Inner projections for a two-electron quantum dot

Two electrons in ℝ² have H = ½(p₁² + p₂² + r₁² + r₂²) + V in oscillator units, with V = 8/r at distance r. In effective atomic units that is ω = 1/64. E is the lowest level with relative angular momentum 4 (a singlet) and an unexcited centre of mass.

Bounds are rounded outwards (lower ones down, upper ones up). Gaps come from the printed numbers.

Write the state as f(r) times the free r⁴ exp(−r²/4). On f, H = 6 + K + V, and means ⟨…⟩ have the weight r⁹ exp(−r²/2). Here Krᵏ = k rᵏ − k(k + 8) rᵏ⁻², so Kr = −9/r + r and Kr² = −20 + 2r². Its levels are 0, 2, 4, 6, … ⟨Krᵏ⟩ = 0 and ⟨r⟩ = μ = (315/128)√(π/2) ≈ 3.084328 give ⟨r⁻¹⟩ = (1/9)μ, ⟨r²⟩ = 10, ⟨r³⟩ = 11μ, ⟨r⁴⟩ = 120 and ⟨r⁵⟩ = 143μ.

Schwarz's inequality gives V ≥ |g⟩⟨g|/⟨g²/V⟩ for any g. Choosing g = (K − ε)f makes this weaker repulsion solvable: it lifts as many of K's levels above ε as the quadratic form G = ⟨fg⟩ + ⟨g²/V⟩ has negative directions. Try f = 1 + (8/9)r, with Kf = −8/r + (8/9)r and 1/V = r/8:
⟨f²⟩ = ⟨1 + (16/9)r + (64/81)r²⟩ = 1 + (16/9)μ + 640/81 = 721/81 + (16/9)μ
⟨f Kf⟩ = ⟨−8/r − 64/9 + (8/9)r + (64/81)r²⟩ = −(8/9)μ − 64/9 + (8/9)μ + 640/81 = 64/81
⟨rf²⟩ = ⟨r + (16/9)r² + (64/81)r³⟩ = μ + 160/9 + (704/81)μ = 160/9 + (785/81)μ
⟨rf Kf⟩ = ⟨−8 − (64/9)r + (8/9)r² + (64/81)r³⟩ = −8 − (64/9)μ + 80/9 + (704/81)μ = 8/9 + (128/81)μ
⟨r(Kf)²⟩ = ⟨64/r − (128/9)r + (64/81)r³⟩ = (64/9)μ − (128/9)μ + (704/81)μ = (128/81)μ.
So G ≈ 1.3994 − 15.825ε + 5.9586ε², negative from 0.092 to 2.564. K's next level is 2, so this proves only E − 6 ≥ 2. This f has the exact cusp, so (K + V)f = 64/9 + (8/9)r, with mean 2.58959 and variance 0.0694. Temple's bound would need a mean below the free level 2.

At ε = 2.557, two levels must be lifted:
f = 1 + 0.18r − 0.14r²
g = −1.62/r + 0.243 − 0.28026r + 0.07798r²
⟨fg⟩ ≈ −0.2013
⟨g²/V⟩ ≈ 0.07423;
f = 1 + 0.5r + 0.27r²
g = −4.5/r − 7.957 − 0.7785r − 0.15039r²
⟨fg⟩ ≈ ⟨−4.5/r − 10.207 − 5.972r − 2.68803r² − 0.28539r³ − 0.0406053r⁴⟩ ≈ −71.6043
⟨g²/V⟩ ≈ ⟨2.53125/r + 8.95163 + 8.79004r + 1.71782r² + 0.374921r³ + 0.0292697r⁴ + 0.00282714r⁵⟩ ≈ 71.5881.
G ≈ [[−0.12707, 0.000528], [0.000528, −0.0162]] is negative definite, so E − 6 ≥ 2.557. Bazley's projection on 1, 2, 4, 8 and 16 of K's eigenfunctions gives 2.000, 2.55727, 2.557473, 2.5575446 and 2.55755215.

Building f from the first n of 1, r, r², …, with Rayleigh–Ritz in the same, encloses E − 6. Gaps are relative to V's shift of this level, about 2.56.
n | lower | upper | gap | time
2 | 2.5533 | 2.5622 | 0.35% | 8 ms
3 | 2.557540 | 2.557562 | 0.00086% | 8 ms
4 | 2.557552689 | 2.557552711 | 8.6×10⁻⁷% | 10 ms
So 8.557552689 ≤ E ≤ 8.557552711.